A particle in a decomino with two partitions

A · B ·
C D E F
G H I J

A to J are unit squares. Walls of zero thickness stand between C and D and between I and J. Bound the lowest eigenvalue λ of the continuum −∇² in the lettered region, with ψ = 0 on its walls. Is the five-point finite-difference eigenvalue a bound here?

Bounds are rounded outwards (lower ones down, upper ones up). Gaps and percentages come from the printed bounds.

Enlarging the region lowers λ, so the enclosing 4×3 box gives λ ≥ π²(1/16 + 1/9) ≥ 1.713. Rounding it into a disc of the same area 10 also lowers it (Faber–Krahn), so λ ≥ 2.4048²π/10 ≥ 1.816. Along a wall-to-wall chord of length ℓ, the kinetic energy is at least π²/ℓ² per unit probability. Summed over the axis-parallel chords through a point, 1/ℓ² is 1/9 + 1/9 = 2/9 in E, G and I; 1/9 + 1/4 = 13/36 in D, F and H; 1/9 + 1 = 10/9 in A, B and C; 1/4 + 1 = 5/4 in J. So λ ≥ 2π²/9 ≥ 2.193.

The inscribed 2×2 rectangle DEHI gives λ ≤ π²/2 ≤ 4.935. A better trial state mixes the normalized ground states of four rectangles, each extended by zero: u₁ on DEHI (2×2, level 4.935), u₂ on BEI (1×3, level 10.97), u₃ on DEF (3×1, level 10.97) and u₄ on GHI (3×1, level 10.97). Where they overlap, (∫uᵢuⱼ, ∫∇uᵢ·∇uⱼ) is (0.486, 1.74) for u₁u₂, u₁u₃ and u₁u₄; (0.512, 1.13) for u₂u₃; (0.128, 0.282) for u₂u₄. These are rounded to the safe side, and ψ = 10u₁ + u₂ + u₃ + u₄ has ∫ψ² ≥ 133.44 and ∫|∇ψ|² ≤ 633.634, so λ ≤ 4.749.

Hersch's method gives each shared edge its own number p, and adds p∫ψ² over that edge to the energy on one side and −p∫ψ² on the other, which changes nothing in total. Each square then separates into intervals with these Robin coefficients at their ends (∞ at walls), and λ is at least the lowest square's level. The table gives each interval's two coefficients and its ground state, with rounded constants and coordinates measured within the square, and adds up the exact levels, each rounded down.

square | x ends: ground state | y ends: ground state | level ≥
A | (∞, ∞): sin(πx) | (−2.5, ∞): sinh(2.46(1−y)) | 9.86 − 6.08 = 3.78
B | (∞, ∞): sin(πx) | (−2.5, ∞): sinh(2.46(1−y)) | 9.86 − 6.08 = 3.78
C | (∞, ∞): sin(πx) | (−2.5, 2.5): exp(−2.5y) | 9.86 − 6.25 = 3.61
D | (∞, −0.4): sin(1.26x) | (−0.2, ∞): sin(1.43(1−y)) | 1.59 + 2.05 = 3.64
E | (0.4, 1.6): cos(1.23x − 0.31) | (0.6, 2.5): sin(1.44(1−y) + 0.52) | 1.51 + 2.07 = 3.58
F | (−1.6, ∞): sinh(1.43(1−x)) | (2.5, ∞): sin(2.38(1−y)) | −2.04 + 5.66 = 3.62
G | (∞, −1.6): sinh(1.43x) | (∞, 2.5): sin(2.38y) | −2.04 + 5.66 = 3.62
H | (1.6, −0.1): sin(0.935x + 0.53) | (∞, 0.2): sin(1.69y) | 0.87 + 2.85 = 3.72
I | (0.1, ∞): sin(1.63(1−x)) | (∞, −0.6): sin(1.05y) | 2.66 + 1.10 = 3.76
J | (∞, ∞): sin(πx) | (∞, −2.5): sinh(2.46y) | 9.86 − 6.08 = 3.78

Hence λ ≥ 3.58, set by E. Subdividing tightens this. Each row below uses the optimal p on its grid for the lower bound, and Rayleigh–Ritz with piecewise biquadratic functions for the upper one. Graded parts grow as 1:3:5:… from both ends.

parts per side | numbers p | functions | lower | upper | gap/upper | time
1 | 10 | 21 | 3.66 | 4.26 | 14% | 8 ms
2 equal | 60 | 121 | 3.81 | 4.18 | 8.9% | 20 ms
4 equal | 280 | 561 | 3.94 | 4.14 | 4.8% | 40 ms
8 equal | 1200 | 2401 | 4.023 | 4.119 | 2.3% | 0.1 s
8 graded | 1200 | 2401 | 4.064 | 4.107 | 1.0% | 0.1 s
16 graded | 4960 | 9921 | 4.090 | 4.104 | 0.34% | 0.5 s

The certificate's 3.58 closes 73% of the gap between the chords' 2.193 and the upper bound 4.104.

On a box, the five-point Laplacian always underestimates λ. On this region it gives, in floating point:

spacing | inner points | eigenvalue | verdict
1/2 | 21 | 4.317 | too high
1/3 | 61 | 4.299 | too high
1/4 | 121 | 4.266 | too high
1/6 | 301 | 4.220 | too high
1/8 | 561 | 4.192 | too high
1/12 | 1321 | 4.163 | too high
1/16 | 2401 | 4.148 | too high
1/24 | 5521 | 4.132 | too high

So it is not a lower bound here.